Closed-walk bounds for the Γ-matrix Kitaev model on the bilayer trellis lattice, K = (1, 3, 2, 3)

Eight-level systems, each with seven anticommuting Hermitian matrices Γ that square to 1, sit on the infinite bilayer trellis lattice. Its 2D cell has four sites (A1 to A4), and A1(1,0) is A1 shifted by (1,0) cells. Each cell's twelve bonds form four symmetry classes:
class 1, K₁ = 1: A1–A1(1,0), A2–A2(1,0), A3–A3(1,0), A4–A4(1,0) (in a layer, making chains)
class 2, K₂ = 3: A1–A2, A1–A2(1,0), A3–A4, A3–A4(−1,0) (in a layer, making chains)
class 3, K₃ = 2: A1–A2(0,1), A3–A4(0,−1) (in a layer, making dimers)
class 4, K₄ = 3: A1–A4, A2–A3 (rungs, making dimers)
A site uses a different Γ for each of its bonds in H = Σ K ΓᵢΓⱼ. Bound the ground-state energy per site, e, without assuming a flux sector.

Bounds are rounded outwards (lower ones down, upper ones up), and any percentage after “over” down. Gaps come from the printed bounds.

Kitaev's mapping turns H into free Majorana fermions with conserved bond signs uᵢⱼ = −uⱼᵢ = ±1. For the best signs, e = −⟨|ε|⟩/2, averaged over the eigenvalues ε of Mᵢⱼ = iKuᵢⱼ. Row sums show |ε| ≤ 13. The moments μₙ = ⟨εⁿ⟩ count closed walks, and odd loops cancel against their reverses. Let w₁, w₂, w₃, w₄, w₅ be the mean product of iu around these loops, from −1 (π flux) to 1:
w₁: A1–A2–A3–A4, two squares a cell
w₂: A1–A2–A2(1,0)–A1(1,0), four squares a cell
w₃: A1–A4–A3(0,1)–A2(0,1), one square a cell
w₄: A1–A4–A4(1,0)–A1(1,0), two squares a cell
w₅: A1–A1(1,0)–A2(1,1)–A2(0,1), two squares a cell
With ΣK² = 33 at A1,
  μ₂ = 33
  μ₄ = 1917 + 324w₁ + 72w₂ + 72w₃ + 36w₄ + 16w₅
  μ₆ = 132027 + 46656w₁ + 11124w₂ + 11448w₃ + 6048w₄ + 2928w₅ + 20760v
where −1 ≤ v ≤ 1 averages the 72 further loops a cell that 6 steps can trace.

Cauchy–Schwarz gives e ≥ −√μ₂/2 ≥ −2.8723. An even polynomial that touches t = |ε| from above at 5 and 8 uses more:
  334400 + 26601t² − 218t⁴ + t⁶ − 175760t = (t − 5)²(t − 8)²(209 + 26t + t²) ≥ 0.
Averaging gives 175760⟨|ε|⟩ ≤ 926354 − 23976w₁ − 4572w₂ − 4248w₃ − 1800w₄ − 560w₅ + 20760v, which is at most 982270, at w₁ = −1, w₂ = −1, w₃ = −1, w₄ = −1, w₅ = −1 and v = 1. So e ≥ −98227/35152 > −2.7944.

For a trial sector, take u = 1 along each bond as listed, but −1 on A1–A1(1,0), A3–A3(1,0), A1–A2(0,1) and A3–A4(0,−1), repeated in every cell. Then w₁ = −1, w₂ = −1, w₃ = −1, w₄ = −1 and w₅ = −1, and this sector has μ₄ = 1397 and μ₆ = 69831. Hölder's inequality gives e ≤ −√(μ₂³/μ₄)/2 ≤ −2.5359, and polynomials under |ε| of degree 8 and 60 give −2.7344 and −2.7711. An uncertified band sum is −2.7711.

Any even polynomial above |ε| on [0, 13] bounds e from below once every loop is given its worst flux. A linear program picks one of each degree, and Sturm's theorem checks it. The last two columns describe the uncertified optimum, and like the gap they use the loop relations.
degree | loop types | e ≥ | with loop relations | relative gap to −2.7711 | touches at t | w₁, w₂, w₃, w₄
2 | 0 | −2.8723 | −2.8723 | 3.7% | 5.7 | –
4 | 5 | −2.8331 | −2.8331 | 2.2% | 5.5, 13.0 | −1, −1, −1, −1
6 | 22 | −2.7942 | −2.7782 | 0.26% | 4.5, 7.5 | −1, −1, −1, −1
8 | 145 | −2.7942 | −2.7763 | 0.19% | 4.4, 7.4, 13.0 | −1, −1, −1, −1
The 2898 loop relations at degree 8 are among the linear inequalities that follow when two loops' signs fix that of a third.

The best lower bound is the table's entry for degree 8 with loop relations, from a separate polynomial that isn't printed. So −2.7763 ≤ e ≤ −2.7711. At degree 8 with the loop relations, w₁ ≥ −0.94 would force e ≥ −2.7707, so over 97% of those squares have π flux; and w₂ ≥ −0.76 would force e ≥ −2.7709, so over 88% of those squares have π flux; and w₃ ≥ −0.81 would force e ≥ −2.7708, so over 90% of those squares have π flux. Only w₁, w₂ and w₃ were tested in this way.